Completing the square for LiH₇⁹⁺ as a hexagonal umbrella

Nucleus 1 (charge 1) is at (0,0,0); nuclei 2–7 (charge 1) are at height z = −0.4, 1 from the z axis, at azimuths 0°, 60°, …, 300°; nucleus 8 (charge 3) is at (0,0,1). They are held fixed. An electron in ℝ³, at distances r₁, …, r₈ from them, has H = −½Δ − 1/r₁ − … − 1/r₇ − 3/r₈ in atomic units. We bound its ground energy E from below by an inequality that holds point by point.

Bounds are rounded outwards (lower ones down, upper ones up), and the proved floor on W also leaves a small margin. Gaps, and the percentages of them closed, come from the printed numbers.

For any real vector field F, ‖∇ψ + Fψ‖² ≥ 0 shows that E is at least the infimum of W = V + ½div F − ½|F|², V being H's potential. With unit vectors uᵢ pointing away from the nuclei, div uᵢ = 2/rᵢ. So F = u₁ + u₂ + u₃ + u₄ + u₅ + u₆ + u₇ + 3u₈ cancels V exactly, but reaches |F| = 10 far away and proves only E ≥ −50.

The point group C₆v makes the sites within {2–7} equivalent. The distances are
site | to 1 | to 2 | to 3 | to 4 | to 5 | to 6 | to 7 | to 8
1 | 0 | 1.08 | 1.08 | 1.08 | 1.08 | 1.08 | 1.08 | 1
2 | 1.08 | 0 | 1 | 1.73 | 2 | 1.73 | 1 | 1.72
8 | 1 | 1.72 | 1.72 | 1.72 | 1.72 | 1.72 | 1.72 | 0

Keep those cusps but let F = Σ fᵢuᵢ weaken with tᵢ = rᵢ/(rᵢ + 1.2). Then V + ½div F = Σ [(fᵢ − Zᵢ)/rᵢ + ½uᵢ·∇fᵢ], Zᵢ being the charges. Tuning the coefficients, and then searching among round ones nearby, gives
f₁ = 1 − 3.1t₁ − 7.9t₁² − 4.3t₁(t₂+t₃+t₄+t₅+t₆+t₇) + 5.6t₁t₈,
f₂ = 1 − 2t₂ − 5.5t₂² − 1.9t₂t₁ + 6.6t₂(t₃+t₇) + 1.2t₂(t₄+t₆) − 2.8t₂t₅ − 0.1t₂t₈,
f₈ = 3 − 1.7t₈² − 1.4t₈t₁ + 1.4t₈(t₂+t₃+t₄+t₅+t₆+t₇),
and the others by symmetry. Far away every t is 1, so Σ fᵢ = (−30.2) + 6×4.3 + 8.3 = 3.9 and W = −7.605. At some nearer points, in floating point, with W from the two rounded columns before it:
point | all tᵢ | all fᵢ | V + ½div F | ½F² | W
centroid | 0.13 0.46 0.46 0.46 0.46 0.46 0.46 0.49 | −0.68 1.49 1.49 1.49 1.49 1.49 1.49 4.41 | −7.863 | 1.549 | −9.412
midway 1–8 | 0.29 0.53 0.53 0.53 0.53 0.53 0.53 0.29 | −4.12 1.67 1.67 1.67 1.67 1.67 1.67 4.04 | −8.212 | 1.052 | −9.264
midway 2–3 | 0.44 0.29 0.29 0.52 0.60 0.60 0.52 0.58 | −5.89 1.16 1.16 0.86 1.83 1.83 0.86 4.37 | −7.154 | 2.033 | −9.187
midway 1–2 | 0.31 0.31 0.43 0.53 0.56 0.53 0.43 0.52 | −3.51 1.30 1.10 1.40 1.78 1.40 1.10 4.33 | −7.764 | 1.127 | −8.891
midway 2–8 | 0.33 0.42 0.48 0.56 0.58 0.56 0.48 0.42 | −4.41 1.46 1.40 1.61 1.85 1.61 1.40 4.31 | −7.661 | 1.594 | −9.255
At a nucleus W stays finite, but can depend on the direction of approach: −9.34 ± 0.17 at 1, −7.85 ± 1.60 at 2 and −8.58 ± 0.75 at 8. The lowest value that a search finds is −9.579, at the distances 0.90, 1.5, 1.5, 1.6, 1.8, 1.8, 1.6, 0.34 from the nuclei. Points prove nothing between them, so interval arithmetic covers space, up to symmetry, with about 200000 boxes, and proves W ≥ −9.59 in all of them and beyond. Hence E ≥ −9.59.

W is concave in the coefficients, so tuning them is a convex problem. The proved floors below come from unrounded coefficients, tuned with a penalty on their size and a margin far away to spare boxes; the last column is the optimum without those, on sample points and uncertified. If ten million boxes give no proof, the penalty is raised, and the table counts only the last try. Gaps are measured from the top of −9.291 ≤ E ≤ −9.253, which 17 Sturmian shells give in 3.5 s.
terms in fᵢ | coefficients | E ≥ | gap/(−E) | boxes | time | optimum
tᵢ | 3 | −12.7 | 37% | 2000 | 0.5 s | −12.6
up to tᵢ² | 6 | −10.3 | 11% | 3000000 | 4.5 s | −10.3
up to tᵢ⁴ | 12 | −10.18 | 10% | 300000 | 0.9 s | −9.87
up to tᵢ², tᵢtⱼ | 15 | −9.4 | 1.6% | 2000000 | 18 s | −9.39
up to tᵢ³, tᵢtⱼ | 18 | −9.39 | 1.5% | 4000000 | 25 s | −9.37
up to tᵢ⁴, tᵢtⱼ, tᵢ²tⱼ, tᵢtⱼ² | 39 | −9.351 | 1.1% | 1000000 | 10 s | −9.290

From the optimum −10.3, two more powers of tᵢ close 41% of the gap, and the products tᵢtⱼ instead close 87%. Leaving out one product and its symmetric partners lowers the optimum −9.39 to −9.50 for t₁t₈ (1 apart) and −9.48 for t₂t₈ (1.72 apart), but widens the fourth row's optimal gap by under a fifth for t₁t₂ (1.08 apart), t₂t₃ (1 apart), t₂t₄ (1.73 apart) or t₂t₅ (2 apart).